Moment hierarchy for the spin-1/2 Heisenberg model on the Shastry–Sutherland lattice with the diagonals of its squares, J = (1, 0.4, 0.4)

Spins 1/2 sit on the infinite Shastry–Sutherland lattice with the diagonals of its squares. Its 2D cell has four sites (A1 to A4), and A3(0,−1) is A3 shifted by (0,−1) cells. Each cell's 14 bonds form three symmetry classes:
class 1, J₁ = 1: A1–A3, A1–A3(0,−1), A1–A4, A1–A4(−1,0), A2–A3, A2–A3(1,0), A2–A4, A2–A4(0,1) (making a connected net)
class 2, J₂ = 0.4: A1–A2(−1,0), A3–A4(0,1) (making dimers)
class 3, J₃ = 0.4: A1–A2, A1–A2(−1,−1), A3–A4, A3–A4(−1,1) (diagonals, making chains)
H = Σ J Sᵢ·Sⱼ counts each bond once, with ħ = 1. Bound the ground-state energy per site, e.

Bounds and proved ranges are rounded outwards (lower ends down, upper ends up), and a tiny safety margin can shift even round values. Gaps and percentages come from the printed numbers.

Let c₁, c₂, c₃ be the means of ⟨S·S⟩ over each class. Then e = 2c₁ + 0.2 c₂ + 0.4 c₃. Squares give a first bound. Their four-spin terms cancel by S×S = iS, and an unbonded pair is given its extreme S·S.
Let S be A1's spin, and L₁ the sum over A3, A3(0,−1), A4, A4(−1,0), L₂ the spin of A2(−1,0) and L₃ the sum over A2, A2(−1,−1). For U = −2.65 S − 0.5 L₁ − 0.08 L₂ − 0.08 L₃ + iS×(L₁ + 0.16 L₂ + 0.16 L₃) and V = 1.33 + S·(L₁ + 0.16 L₂ + 0.16 L₃),
  0 ≤ U†·U + V² = 7.035775 + 8.61 S·L₁ + 1.6464 S·L₂ + 1.6464 S·L₃ + L₁² + 0.32 L₁·L₂ + 0.32 L₁·L₃ + 0.0256 L₂² + 0.0512 L₂·L₃ + 0.0256 L₃².
On average S·L₁ = 4c₁, S·L₂ = c₂, S·L₃ = 2c₃, L₁² ≤ 4.5 + 2c₂ + 4c₃, L₁·L₂ ≤ 0.5 + 2c₁, L₁·L₃ ≤ 1 + 4c₁, L₂² = 0.75, L₂·L₃ ≤ 0.5 and L₃² ≤ 2, so 36.36 c₁ + 3.6464 c₂ + 7.2928 c₃ ≥ −12.111775.
Multiplying by 0.05501 gives e ≥ −0.66627 + R, with the remainder R = −0.00017 c₁ − 0.00059 c₂ − 0.00118 c₃ (rounded away from zero). Since c₁ ≤ 1/4, c₂ ≤ 1/4 and c₃ ≤ 1/4, R ≥ −0.00049. So e ≥ −0.6668.

Any state bounds e from above. These repeat a unit along the given cell vectors, perhaps with commuting or disjoint gates on top, so that interval arithmetic can evaluate them on the infinite lattice.
optimized unit | repeated by | e ≤
four unentangled spins | (1,0) (0,1) | −0.35 + 10⁻⁶
four spins with 14 commuting gates exp(−iθSᶻSᶻ), one a bond, in local axes | (1,0) (0,1) | −0.5131
one 16-site cluster | (2,0) (0,2) | −0.5139
one 16-site cluster joined by three 4-site gates | (2,0) (0,2) | −0.5475

The matrix ⟨P†Q⟩ over any list of operators is positive semidefinite in every state. A ground state averaged over symmetries keeps its energy, so entries can be equated under translations and 8 point operations, and many vanish or coincide by spin symmetries and time reversal. Optimizing over the remaining entries, or moments, is a semidefinite program, whose dual certificate is verified in interval arithmetic. The list is centred on A1, with 1 included, and reach is the sum of an operator's sites' distances from the centre, in bonds. For example, with A1, A3, A2(−1,0) as sites 0 to 2, the matrix's real part, summed over components, includes
P \ Q | S₀ | S₁ | S₂ | iS₀×S₁ | iS₀×S₂
S₀ | 3/4 | c₁ | c₂ | −c₁ | −c₂
S₁ | c₁ | 3/4 | c₁ | c₁ | 0
S₂ | c₂ | c₁ | 3/4 | 0 | c₂
iS₀×S₁ | −c₁ | c₁ | 0 | 3/8 − (1/2)c₁ | (1/2)c₁
iS₀×S₂ | −c₂ | 0 | c₂ | (1/2)c₁ | 3/8 − (1/2)c₂

rung | operators added (how many) | moments | e ≥ | relative gap to −0.5475 | uncertified c₁, c₂, c₃ | seconds
1 | Sᵢ to reach 1 (8) | 8 | −1.0501 | 92% | −0.75, 0.75, 0.75 | <0.1
2 | Sᵢ to reach 3 (47) | 56 | −1.0501 | 92% | −0.75, 0.75, 0.75 | <0.1
3 | Sᵢ·Sⱼ on bonds to reach 4 (59) | 231 | −0.6880 | 26% | −0.37, 0.02, 0.12 | <0.1
4 | Sᵢ×Sⱼ on bonds to reach 3 (40) | 439 | −0.5942 | 8.5% | −0.34, 0.15, 0.16 | 0.2
5 | rank-2 SᵢSⱼ on bonds to reach 3 (40) | 439 | −0.5942 | 8.5% | −0.34, 0.15, 0.16 | 0.2
6 | products of spins two steps apart to reach 2 (81) | 1047 | −0.5895 | 7.7% | −0.34, 0.15, 0.15 | 0.7
7 | three-spin products to reach 2 (84) | 1387 | −0.5819 | 6.3% | −0.34, 0.15, 0.16 | 1
8 | Sᵢ·Sⱼ on bonds to reach 7 (196); Sᵢ×Sⱼ on bonds to reach 4 (59); rank-2 SᵢSⱼ on bonds to reach 4 (59); three-spin products to reach 3 (224) | 4289 | −0.5750 | 5.0% | −0.34, 0.16, 0.17 | 21
Rank 2 is the symmetric traceless part of the tensor product, and pairs two steps apart get all three products. Three-spin products live on connected triples, as Sᵢ(Sⱼ·Sₖ) and Sᵢ·(Sⱼ×Sₖ). The levels of a bond require −c₂ ≥ −0.25, but rungs 1 and 2 have −0.75 and −0.75. Rung 3 has −0.02.

Starting from rung 7's −0.5819, each group of operators is either dropped or extended by one shell, and the extensions' gains were used to choose rung 8:
operators | e ≥ if dropped | next reach (how many) | moments | e ≥ if extended
Sᵢ | −0.5889 | 4 (79) | 2167 | −0.5815
Sᵢ·Sⱼ on bonds | −0.5823 | 5 (102) | 1755 | −0.5797
Sᵢ×Sⱼ on bonds | −0.5883 | 4 (59) | 1710 | −0.5813
rank-2 SᵢSⱼ on bonds | −0.5819 | 4 (59) | 1710 | −0.5819
products of spins two steps apart | −0.5855 | 3 (195) | 2361 | −0.5803
three-spin products | −0.5895 | 3 (224) | 2834 | −0.5767
Dropping three-spin products costs most, 0.0076 or 22% of that rung's gap. Of the extensions that were run, that of three-spin products gains most, 0.0052 or 15% of that rung's gap. Adding Sᵢ·Sⱼ on bonds gained 0.3621 at first, but only 0.0004 of that is lost by dropping them now.

Rung 8 raises the −0.6668 worked out above to −0.5750, with a separate certificate that isn't printed. So −0.5750 ≤ e ≤ −0.5475, which is 0.1975 to 0.2250 below the unentangled state's −0.35. Diagonalizing 20 sites with periods (2,−1) (1,2) gives an uncertified −0.5688. Minimizing and maximizing a mean under rung 7 and e ≤ −0.5475 bounds it too.
symmetry-averaged mean | rung 8, uncertified | best trial state | proved range
c₁ | −0.337 | −0.327 | −0.347 to −0.276
c₂ | 0.162 | 0.175 | −0.052 to 0.233
c₃ | 0.169 | 0.177 | 0.017 to 0.228
S·S on A1–A2(0,−1) (2 steps) | 0.184 | not run | 0.025 to 0.239
S·S on A1–A1(1,0) (2 steps) | 0.152 | not run | 0.006 to 0.221
S·S on A1–A1(1,−1) (3 steps) | 0.111 | not run | ≥ −0.223
S·S on A1–A2(−2,0) (3 steps) | 0.118 | not run | not run
S·S on A1–A3(−2,0) (4 steps) | −0.127 | not run | not run

At other values of J₃, rung 7 and a state with commuting gates, its repeating unit and angles chosen afresh for each row, give these bounds, beside the rung's uncertified means:
J₃ | e ≥ | e ≤ | relative gap | c₁ | c₂ | c₃ | S·S on A1–A2(0,−1)
−0.2 | −0.6943 | −0.6394 | 8.6% | −0.35 | 0.20 | 0.20 | 0.21
0 | −0.6543 | −0.5966 | 9.7% | −0.35 | 0.19 | 0.20 | 0.20
0.2 | −0.6164 | −0.5544 | 11% | −0.34 | 0.18 | 0.18 | 0.19
0.6 | −0.5541 | −0.4726 | 17% | −0.32 | 0.10 | 0.11 | 0.16
0.8 | −0.5405 | −0.4331 | 25% | −0.28 | 0.02 | 0.01 | 0.12
1.2 | −0.6334 | −0.5360 | 18% | −0.07 | −0.14 | −0.39 | −0.06